A parabolic quantum dot with Rashba coupling in a magnetic field

An electron in the continuum plane has H = ½π² + 4.5r² + (σ_xπ_y − σ_yπ_x) + σ_z, with π = p + 1.25(−y, x) for a field B = 2.5, Pauli matrices σ and ħ = m = e = 1. Enclose E, the second level with J = L_z + σ_z/2 = −1/2.

Bounds, including intermediate ones, are rounded outwards (lower ones down, upper ones up). Relative gaps and percentages come from the printed numbers.

The Fock–Darwin frequencies are Ω = √(9 + 1.5625) = 3.25 and Ω ± B/2 = 4.5 and 2. With n₊ and n₋ circular quanta, L_z = n₊ − n₋ and the energy is 3.25 + 4.5n₊ + 2n₋ + σ_z. The coupling raises n₊ while turning ↑ to ↓, with the squared element (1·4.5)²(n₊ + 1)/3.25 = (81/13)(n₊ + 1), and raises n₋ while turning ↓ to ↑, with (16/13)(n₋ + 1). The sector is a chain with energies aᵢ and bonds bᵢ from i to i + 1:
i | n₊, n₋, spin | aᵢ | bᵢ²
0 | 0, 0, ↓ | 2.25 | 16/13
1 | 0, 1, ↑ | 6.25 | 81/13
2 | 1, 1, ↓ | 8.75 | 32/13
3 | 1, 2, ↑ | 12.75 | 162/13
4 | 2, 2, ↓ | 15.25 | 48/13
5 | 2, 3, ↑ | 19.25 | 243/13
6 | 3, 3, ↓ | 21.75 | 64/13
7 | 3, 4, ↑ | 25.75 | 324/13

Cutting the chain gives upper bounds. For lower bounds, Cauchy–Schwarz trades each bond b of the tail for shifts −w and −b²/w of its two sites. If the tail then stays above ε, there are at most as many levels below ε as negative pivots dᵢ = aᵢ − ε − bᵢ²/dᵢ₊₁.

Keep 3 sites, with w alternating between 0.38 and 1.3 from b₂ on. Site 3 becomes 12.75 − 1.3 − (32/13)/0.38 ≥ 4.97, and site 4 becomes 15.25 − 0.38 − (162/13)/1.3 ≥ 5.28. Every two sites these rise by 3.3 and 1.7. At ε = 4.91:
  d₂ = 3.84 − 0.38 ≈ 3.46
  d₁ = 1.34 − (81/13)/3.46 ≈ −0.4608
  d₀ = −2.66 + (16/13)/0.4608 ≈ 0.011
With one negative pivot, E ≥ 4.91. The plain cut at ε = 5.03 has
  d₂ = 3.72
  d₁ = 1.22 − (81/13)/3.72 ≈ −0.45494
  d₀ = −2.78 + (16/13)/0.45494 ≈ −0.075
With two negative pivots, E ≤ 5.03.

Keep 6 sites, with w alternating between 1.2 and 0.26 from b₅ on. Site 6 becomes 21.75 − 0.26 − (243/13)/1.2 ≥ 5.913076, and site 7 becomes 25.75 − 1.2 − (64/13)/0.26 ≥ 5.615088. Every two sites these rise by 1.3 and 1.8. At ε = 4.913236:
  d₅ = 14.336764 − 1.2 ≈ 13.137
  d₄ = 10.336764 − (48/13)/13.137 ≈ 10.0557
  d₃ = 7.836764 − (162/13)/10.0557 ≈ 6.59751
  d₂ = 3.836764 − (32/13)/6.59751 ≈ 3.463663
  d₁ = 1.336764 − (81/13)/3.463663 ≈ −0.46213192
  d₀ = −2.663236 + (16/13)/0.46213192 ≈ 0.0000062
With one negative pivot, E ≥ 4.913236. The plain cut at ε = 4.913286 has
  d₅ = 14.336714
  d₄ = 10.336714 − (48/13)/14.3367 ≈ 10.079172
  d₃ = 7.836714 − (162/13)/10.079172 ≈ 6.6003487
  d₂ = 3.836714 − (32/13)/6.6003487 ≈ 3.46377333
  d₁ = 1.336714 − (81/13)/3.46377333 ≈ −0.46212462
  d₀ = −2.663286 + (16/13)/0.46212462 ≈ −0.0000017
With two negative pivots, E ≤ 4.913286.

In exact arithmetic, with gaps relative to the oscillator energy 3.25:
sites | first w | lower | upper | relative gap | seconds
2 | 1.9 | 4.8 | 6.6 | 0.55 | 0.04
3 | 0.38 | 4.91 | 5.03 | 0.037 | 0.03
4 | 1.3 | 4.912 | 4.931 | 0.0058 | 0.04
5 | 0.29 | 4.91321 | 4.91381 | 1.8e-4 | 0.04
6 | 1.2 | 4.913236 | 4.913286 | 1.5e-5 | 0.04
8 | 1.1 | 4.913239886 | 4.913239927 | 1.3e-8 | 0.04

The eigenstate's weights on sites 0 to 5 are about 0.1005, 0.5794, 0.3009, 0.0170, 0.0021 and 4.4e-5 (uncertified). They give ⟨σ_z⟩ ≈ 0.193. Second-order perturbation theory from site 1 gives 6.25 + (16/13)/4 − (81/13)/2.5 ≈ 4.065, which is below the best lower bound by 26% of 3.25.

The lowest level at six values of J:
J | without the coupling | lower | upper
3/2 | 8.75 | 6.19896 | 6.19897
1/2 | 4.25 | 2.65791 | 2.65792
−1/2 | 2.25 | 1.88988 | 1.88989
−3/2 | 4.25 | 3.59205 | 3.59206
−5/2 | 6.25 | 5.33186 | 5.33187
−7/2 | 8.25 | 7.09765 | 7.09766
Of these, J = −1/2 is the lowest. Any other J has n₊ ≥ 2 or n₋ ≥ 4, so its quanta carry at least 8. Completing squares with a share 0.4 of that energy absorbs the coupling, and leaves at least 3.25 + 0.6·8 + min(1 − (18/13)/0.4, −1 − (8/13)/0.4) ≥ 5.511, so J = −1/2 is the ground state.